A Landau-level droplet of nine spin-polarized fermions at L = 69 with V₁ and V₃ repulsion: bounds from smaller clusters

Nine spin-polarized fermions in the plane are restricted to one Landau level, with orbitals of angular momentum 0, 1, 2, … and total angular momentum L = 69, which leaves 4,904 states. A pair of relative angular momentum m (odd) has the energy V_m = 1 at m = 1, 0.5 at m = 3 and 0 beyond. Bound the least interaction energy E.

Bounds are rounded outwards (lower ones down, upper ones up), the certificate's constant down, and the first term of each S(x) up. Gaps come from the printed numbers.

The energy is Σ V_m n_m, where n_m ≥ 0 is the mean number of pairs with that m, so conditions on the n_m bound it from below. The m of the 36 pairs sum to 9/2 times the part of L that isn't in the centre of mass, so Σ m n_m ≤ 9·69/2 = 310.5, a mean m ≤ 69/8. That allows n₅ = 36, so it gives only E ≥ 0.

The guiding-centre structure factor at wave number √x is a mean square. Averaged over directions, that says S(x) = 4.5 exp(x/2) + Σ n_m L_m(x) ≥ 0, with Laguerre's L_m. With the first term rounded up, that optimum has S(0.7) ≈ 6.39 + 36·(−0.573) ≈ −14.2. Imposing it at 19 points up to x = 5 gives 3.72, at n₁ ≈ 3.33, n₃ ≈ 0.782, n₅ ≈ 18.84, n₉ ≈ 0.712, n₁₁ ≈ 2.06, n₁₇ ≈ 6.77 and n₁₉ ≈ 3.50 (rounded afterwards). The rounded certificate is V_m ≥ 0.7612 − 0.0529 m + 0.00966 L_m(0.4) + 0.827 L_m(0.5) + 0.11 L_m(1) + 0.0179 L_m(4) + 0.0185 L_m(5) for m = 1, 3, …, 69, so E ≥ 36·0.7612 − 0.0529·310.5 − 0.00966·5.5 − 0.827·5.78 − 0.11·7.42 − 0.0179·33.26 − 0.0185·54.83 ≥ 3.71. The unrounded certificate, which isn't printed, proves the stronger 3.72.

Clusters give another bound. Let e_k(M) be the least energy of k particles with angular momentum M. Any k of the nine have the same energy per pair as the whole, and a mean internal M ≤ 69(k − 1)/8, so the lower convex hull of e_k over all M ≤ 69 bounds that energy. Only M near the mean are listed, but the hull also takes in the others, bounded by diagonalization or by the hull for k − 1.
k = 3, mean M ≤ 69/4: the bound on e₃(15) is already 0, so there is no gain.
k = 4, mean M ≤ 207/8: for M = 21 to 30, e₄ ≥ 0.8592, 0.3893, 0.3893, 0.3893, 0.3893, 0.1125, 0.1125, 0.1092, 0.1092, 0. The hull rests on M = 22 and 26, so E ≥ (36/6)·[(1/32)·0.3893 + (31/32)·0.1125] ≥ 0.72.
k = 5, mean M ≤ 69/2: for M = 30 to 39, e₅ ≥ 1.3372, 1.3372, 1.1421, 1.1247, 0.9767, 0.7646, 0.7646, 0.6224, 0.6224, 0.6135. The hull rests on M = 30 and 35, so E ≥ (36/10)·[(1/10)·1.3372 + (9/10)·0.7646] ≥ 2.95.

From above, the best single configuration, in the orbitals 0, 5, 6, 7, 8, 9, 10, 11, 13, has n₁, n₃, …, n₁₅ ≈ 5.00, 5.98, 5.27, 3.59, 2.68, 2.83, 2.95, 2.80 and, from all its unrounded n_m, E ≤ 7.99. Diagonalization gives 4.17, 5.48, 6.95, 4.63, 2.94, 2.11, 1.95, 1.93 and E ≤ 6.91.
bound | largest matrix | E ≥ | gap/6.91 | time
pairs | 1 | 0.00 | 100% | –
pairs and S(x) | 1 | 3.72 | 46% | 0.1 s
k = 3 | 40 | 0.00 | 100% | 20 ms
k = 4 | 169 | 0.72 | 90% | 50 ms
k = 5 | 1115 | 2.95 | 57% | 2 s

For L = 66 to 71, the best of these methods, rerun at each L, put E in [4.44, 7.49], [4.20, 7.33], [3.96, 7.04], [3.72, 6.91], [3.48, 6.80], [3.33, 6.58].